Boundary terms in a cluster bound for the periodic Anderson model on the square lattice at n = 7/5

Spin-½ electrons move on an infinite two-dimensional lattice. Each site i also has a second orbital, labelled i′. The bond vectors, in the lattice basis, are (1,0), (0,1). Each site has four bonds.

  H = −Σ_bonds t T_ij + Σ_sites [U₂ d_i′ − v T_ii′],

with T_ij = Σ_σ (c†_iσ c_jσ + h.c.), n_i = n_i↑ + n_i↓ and d_i = n_i↑ n_i↓. Here t = 1, U₂ = 2 and v = 1.5. There are n = 7/5 electrons per site, and e is the ground-state energy per site.

Take the cluster 00 01 10, with sites numbered 1 to 3 in that order. Sites are named by position, so 10 is the site at (1,0). Which equalities between the means of equivalent operators raise its lower bound on e most, starting from equal weights?

Bounds are rounded outwards (lower ones down, upper ones up). Gaps and percentages come from the printed numbers.

Averaging a ground state over the lattice's symmetries keeps its energy and gives equivalent terms equal means. So if a cluster operator h has the same total coefficient, for each type of term, as one cell of H − μ Σ (n_i + n_i′), then e − 1.4μ = ⟨h⟩, which is at least the lowest level λ of h over all sectors of particle number and Sᶻ. Each bound has its own best μ, and a cluster's means refer to a mixture of the lowest states of h with the right density. The cluster has the bonds 12 13. Equal weights give
  h = −0.5(T_11′ + T_22′ + T_33′) − (T_12 + T_13) + (2/3)(d_1′ + d_2′ + d_3′) − μ[(1/3)(n_1 + n_1′ + n_2 + n_2′ + n_3 + n_3′)],
and e ≥ −4.0986 at μ ≈ −0.28. The largest sector has 400 states. Some of the means that should agree are (uncertified)
  d_1′ 0.004, d_2′ 0.037;
  T_11′ 0.625, T_22′ 1.269;
  n_1 0.928, n_2 1.023;
  n_1′ 0.205, n_2′ 0.511.

Upper bounds come from trial states. Uncorrelated sites, filled at random so as to minimize just the on-site terms, have energy about −1.9634. A Hartree–Fock state with no appreciable local spins and about equal densities on all sites gives e ≤ −2.9919. Separate strips holding 4/5 of the bonds, in matrix-product states of bond dimension 50, give e ≤ −2.7775. A gap is the distance from a lower bound to −2.9919, relative to the energy −1.9634 + 2.9919 = 1.0285 gained over the uncorrelated sites.

If operators F and G are equivalent in the lattice, a multiple of F − G may be added to h, and the best one forces ⟨F⟩ = ⟨G⟩. Below, operators are averaged over the permutations generated by (2 3). We write S_i for the spin at i, X_ij = Σ_σ (c†_iσ c_jσ + h.c.) n_i,−σ, Y_ij = Σ_σ (c†_iσ c_jσ + h.c.)(n_i,−σ − n_j,−σ)², S_ij = ½ c†_i σ c_j + h.c. (σ being the Pauli matrices) and R_kij = c†_k↑ c†_k↓ (c_i↓ c_j↑ + c_j↓ c_i↑) + h.c. For the five types of operator whose means disagree most, among simple ones on up to three orbitals, imposing just the most violated relation gives
  T_22′ − T_11′, with mean 0.644: e ≥ −3.9492;
  Y_22′ − Y_11′, with mean 0.552: e ≥ −4.0083;
  n_1 T_22′ − n_2 T_11′, with mean 0.540: e ≥ −3.9948;
  X_22′ − X_11′, with mean 0.373: e ≥ −4.0286;
  n_2′ T_12 − n_1′ T_12, with mean 0.355: e ≥ −4.0401.
Each step below makes such trials and keeps the best, reoptimizing all coefficients. An arrow is a translation, and ~ another symmetry.
step | F | G | their sites | ⟨F⟩, ⟨G⟩ before | both after | lower bound | its rise as a share of the starting gap
1 | T_22′ | T_11′ | 01 → 00 | 1.269, 0.625 | 1.101 | −3.9492 | 13%
2 | T_1′2 | T_12′ | 00 01 ~ 00 01 | 0.561, 0.133 | 0.262 | −3.8670 | 7.4%
3 | n_1 n_1′ | n_2 n_2′ | 00 → 01 | 0.451, 0.204 | 0.313 | −3.8337 | 3.0%
4 | d_1 | d_2 | 00 → 01 | 0.277, 0.182 | 0.246 | −3.8194 | 1.3%
5 | X_22′ | X_11′ | 01 → 00 | 0.609, 0.526 | 0.534 | −3.8119 | 0.7%
6 | X_1′1 | X_2′2 | 00 → 01 | 0.188, 0.136 | 0.173 | −3.8082 | 0.3%
7 | n_1 T_1′2 | n_2 T_12′ | 00 01 ~ 01 00 | 0.072, 0.021 | 0.068 | −3.8041 | 0.4%
8 | n_1′ T_12 | n_2′ T_12 | 00 01 ~ 01 00 | 0.402, 0.361 | 0.388 | −3.8012 | 0.3%
9 | n_1 | n_2 | 00 → 01 | 1.007, 0.971 | 1.000 | −3.7958 | 0.5%
10 | S_1·S_1′ | S_2·S_2′ | 00 → 01 | −0.107, −0.129 | −0.109 | −3.7937 | 0.2%
11 | S_1′·S_12′ | S_2′·S_1′2 | 00 01 ~ 01 00 | −0.053, −0.071 | −0.057 | −3.7929 | 0.1%
12 | R_11′2′ | R_21′2′ | 00 01 ~ 01 00 | 0.109, 0.090 | 0.108 | −3.7922 | 0.1%
13 | Y_1′2 | Y_12′ | 00 01 ~ 00 01 | 0.199, 0.192 | 0.193 | −3.7920 | 0.02%

Steps 2, 3, 4, 5, 6, 7, 8, 10, 11, 12 and 13 bring in operators that h did not contain. Rounded to three decimals, the final certificate, at μ = −0.554, adds to h
  0.77(T_22′ − T_11′) + 0.416(T_1′2 − T_12′) + 0.113(n_1 n_1′ − n_2 n_2′) + 0.027(d_1 − d_2) − 0.042(X_22′ − X_11′) + 0.217(X_1′1 − X_2′2) + 0.131(n_1 T_1′2 − n_2 T_12′) + 0.162(n_1′ T_12 − n_2′ T_12) + 0.172(n_1 − n_2) + 0.423(S_1·S_1′ − S_2·S_2′) + 0.268(S_1′·S_12′ − S_2′·S_1′2) + 0.094(R_11′2′ − R_21′2′) + 0.039(Y_1′2 − Y_12′).
With 0, 1, 2, … electrons the lowest levels are about 0.00, −1.55, −3.003, −3.016, −3.016, −3.016, −3.017, −2.95, −2.61, −1.85, −1.07, 1.64, 4.22. The proved minimum gives e ≥ −3.0167 − 0.554 × 1.4 = −3.7923. A separate certificate, not shown, has less rounded coefficients, and its own minimum over all particle numbers gives −3.7920.

Optimizing the weights of H's terms imposes 4 relations and gives −3.9366. Whole families (on any orbitals, primed or not), with P_ij = c†_i↑ c†_i↓ c_j↓ c_j↑ + h.c., add to that:
family | more relations | lower bound | share of that gap closed
+ T_ij | 1 | −3.7954 | 15%
+ n_k T_ij | 6 | −3.8120 | 13%
+ S_k·S_ij | 6 | −3.8222 | 12%
+ Y_ij | 2 | −3.8494 | 9.2%
+ R_kij | 6 | −3.8560 | 8.5%
+ X_ij | 6 | −3.8637 | 7.7%
+ d_k T_ij | 6 | −3.8649 | 7.6%
+ n_k S_i·S_j | 6 | −3.8696 | 7.1%
+ S_i·S_j | 2 | −3.9136 | 2.4%
+ d_k S_i·S_j | 6 | −3.9192 | 1.8%
+ n_i d_j | 6 | −3.9298 | 0.7%
+ n_i n_j | 2 | −3.9299 | 0.7%
+ P_ij | 2 | −3.9342 | 0.3%
+ n_k n_i n_j | 2 | −3.9343 | 0.2%
+ d_i d_j | 2 | −3.9343 | 0.2%
+ the families on up to two orbitals together | 24 | −3.7925 | 15%
+ the families on up to three orbitals together | 62 | −3.7904 | 15%
The first eight families' largest mismatches at the optimized weights are T_1′2 0.542 against T_12′ 0.155; n_1 T_1′2 0.224 against n_2 T_12′ −0.163; S_2′·S_12 −0.039 against S_1′·S_12 −0.128; Y_1′2 0.290 against Y_12′ 0.078; R_21′2′ 0.167 against R_11′2′ 0.044; X_21′ 0.272 against X_12′ 0.077; d_1 T_1′2 −0.026 against d_2 T_12′ −0.119; n_1′ S_1·S_2 −0.020 against n_2′ S_1·S_2 −0.043.
The family d_i, with one relation, gains next to nothing alone and has no row. The last row took 1 s from a warm start, and the 13 chosen relations reach 99.5% of its gain over their starting point.

The gap 0.7985 of the best bound splits among the terms of H by the difference of their uncertified means:
term | coefficient per site | mean in the bound | in the best trial state | part of the gap
d_i′ | 2 | 0.0190 | 0.0494 | 0.061
T_ii′ | −1.5 | 1.0531 | 1.2186 | −0.248
T_ij | −2 | 1.1244 | 0.6314 | 0.986

Result: −3.7904 ≤ e ≤ −2.9919, a gap of 78%. The lower bound comes from adding the families on up to three orbitals together, by a separate certificate that is not shown.